A quadrilateral in the magnetic field B = 8

The vertices are (0, 0), (4, 2), (1, 2) and (0, 1). Bound the lowest eigenvalue λ₁ of the continuum (−i∇ − A)², with curl A = B and hard walls.

Bounds, including that on |A|, are rounded outwards (lower ones down, upper ones up). Percentages come from the printed bounds.

The flux is 8×3.5/2π = 4.46 quanta. Take A = B(0.3x − 0.7y + 0.6, 0.3x − 0.3y − 0.1).

corner | A/B | squared
(0, 0) | (0.6, −0.1) | 0.37
(4, 2) | (0.4, 0.5) | 0.41
(1, 2) | (−0.5, −0.4) | 0.41
(0, 1) | (−0.1, −0.4) | 0.17

So |A| ≤ 0.641B, and by the triangle inequality no √λₙ moves faster than 0.641 per unit of B. If the bound so carried for level n exceeds Ritz value n − 1, Lehmann–Goerisch restores tight lower bounds below n. Each step thus spends at least one level. At B = 0, where Lehmann–Goerisch starts the chain from Liu's bound on a higher level, 8.7006 ≤ λ₁ ≤ 8.7008. Each row carries one bound to the next field, checks it against the Ritz value below it, and encloses λ₁ there.

at the old B | new B | carried bound | Ritz | λ₁
λ₃₁ ≥ 140.5 | 0.05 | (√140.5 − 0.03205)² ≥ 139.7 | λ₃₀ ≤ 137.5 | 8.700 to 8.701
λ₂₉ ≥ 132.3 | 0.1 | (√132.3 − 0.03205)² ≥ 131.5 | λ₂₈ ≤ 128.9 | 8.701 to 8.702
λ₂₆ ≥ 121.6 | 0.25 | (√121.6 − 0.09615)² ≥ 119.4 | λ₂₅ ≤ 115.8 | 8.702 to 8.704
λ₂₅ ≥ 114.7 | 0.45 | (√114.7 − 0.1282)² ≥ 111.9 | λ₂₄ ≤ 110.1 | 8.708 to 8.709
λ₂₂ ≥ 105.8 | 0.7 | (√105.8 − 0.16025)² ≥ 102.5 | λ₂₁ ≤ 100.5 | 8.718 to 8.719
λ₂₁ ≥ 99.67 | 0.85 | (√99.67 − 0.09615)² ≥ 97.75 | λ₂₀ ≤ 96.21 | 8.726 to 8.728
λ₂₀ ≥ 95.56 | 1 | (√95.56 − 0.09615)² ≥ 93.68 | λ₁₉ ≤ 92.66 | 8.736 to 8.738
λ₁₉ ≥ 92.02 | 1.3 | (√92.02 − 0.1923)² ≥ 88.36 | λ₁₈ ≤ 87.66 | 8.761 to 8.763
λ₁₈ ≥ 87.07 | 1.5 | (√87.07 − 0.1282)² ≥ 84.69 | λ₁₇ ≤ 83.32 | 8.782 to 8.783
λ₁₇ ≥ 82.67 | 1.7 | (√82.67 − 0.1282)² ≥ 80.35 | λ₁₆ ≤ 79.49 | 8.805 to 8.806
λ₁₆ ≥ 79.19 | 2 | (√79.19 − 0.1923)² ≥ 75.80 | λ₁₅ ≤ 74.91 | 8.845 to 8.846
λ₁₅ ≥ 74.57 | 2.25 | (√74.57 − 0.16025)² ≥ 71.82 | λ₁₄ ≤ 71.14 | 8.883 to 8.884
λ₁₄ ≥ 70.65 | 2.85 | (√70.65 − 0.3846)² ≥ 64.33 | λ₁₃ ≤ 63.94 | 8.994 to 8.995
λ₁₂ ≥ 62.53 | 3.1 | (√62.53 − 0.16025)² ≥ 60.02 | λ₁₁ ≤ 59.64 | 9.047 to 9.048
λ₁₁ ≥ 59.21 | 3.85 | (√59.21 − 0.48075)² ≥ 52.04 | λ₁₀ ≤ 51.66 | 9.233 to 9.234
λ₁₀ ≥ 51.45 | 4 | (√51.45 − 0.09615)² ≥ 50.07 | λ₉ ≤ 49.87 | 9.275 to 9.276
λ₉ ≥ 49.51 | 4.75 | (√49.51 − 0.48075)² ≥ 42.97 | λ₈ ≤ 42.70 | 9.508 to 9.509
λ₈ ≥ 42.62 | 4.95 | (√42.62 − 0.1282)² ≥ 40.96 | λ₇ ≤ 40.64 | 9.576 to 9.577
λ₇ ≥ 40.55 | 5.75 | (√40.55 − 0.5128)² ≥ 34.28 | λ₆ ≤ 33.74 | 9.876 to 9.877
λ₆ ≥ 33.71 | 5.95 | (√33.71 − 0.1282)² ≥ 32.23 | λ₅ ≤ 31.93 | 9.957 to 9.958
λ₅ ≥ 31.83 | 6.9 | (√31.83 − 0.60895)² ≥ 25.32 | λ₄ ≤ 25.01 | 10.37 to 10.38
λ₄ ≥ 24.97 | 7.8 | (√24.97 − 0.5769)² ≥ 19.53 | λ₃ ≤ 19.20 | 10.82 to 10.83
λ₃ ≥ 19.17 | 8 | (√19.17 − 0.1282)² ≥ 18.06 | λ₂ ≤ 14.67 | 10.9322 to 10.9326

After 23 steps with 796 quintic functions (7.9 s), 10.9322 ≤ λ₁ ≤ 10.9326, a width of 0.018% of the magnetic shift, which is about 10.9326 − 8.7006 = 2.232. Also 14.66 ≤ λ₂ ≤ 14.67. The Landau bound λ₁ ≥ B reaches 73% of λ₁, and the diamagnetic bound, which is the field-free 8.7006, reaches 80%. Uncertified, the field-free state has the position covariance C ≈ [0.156, 0.0540; 0.0540, 0.0747], so its shift B² det C/tr C ≈ 2.42 in the best linear gauge is 1.08 times the true one.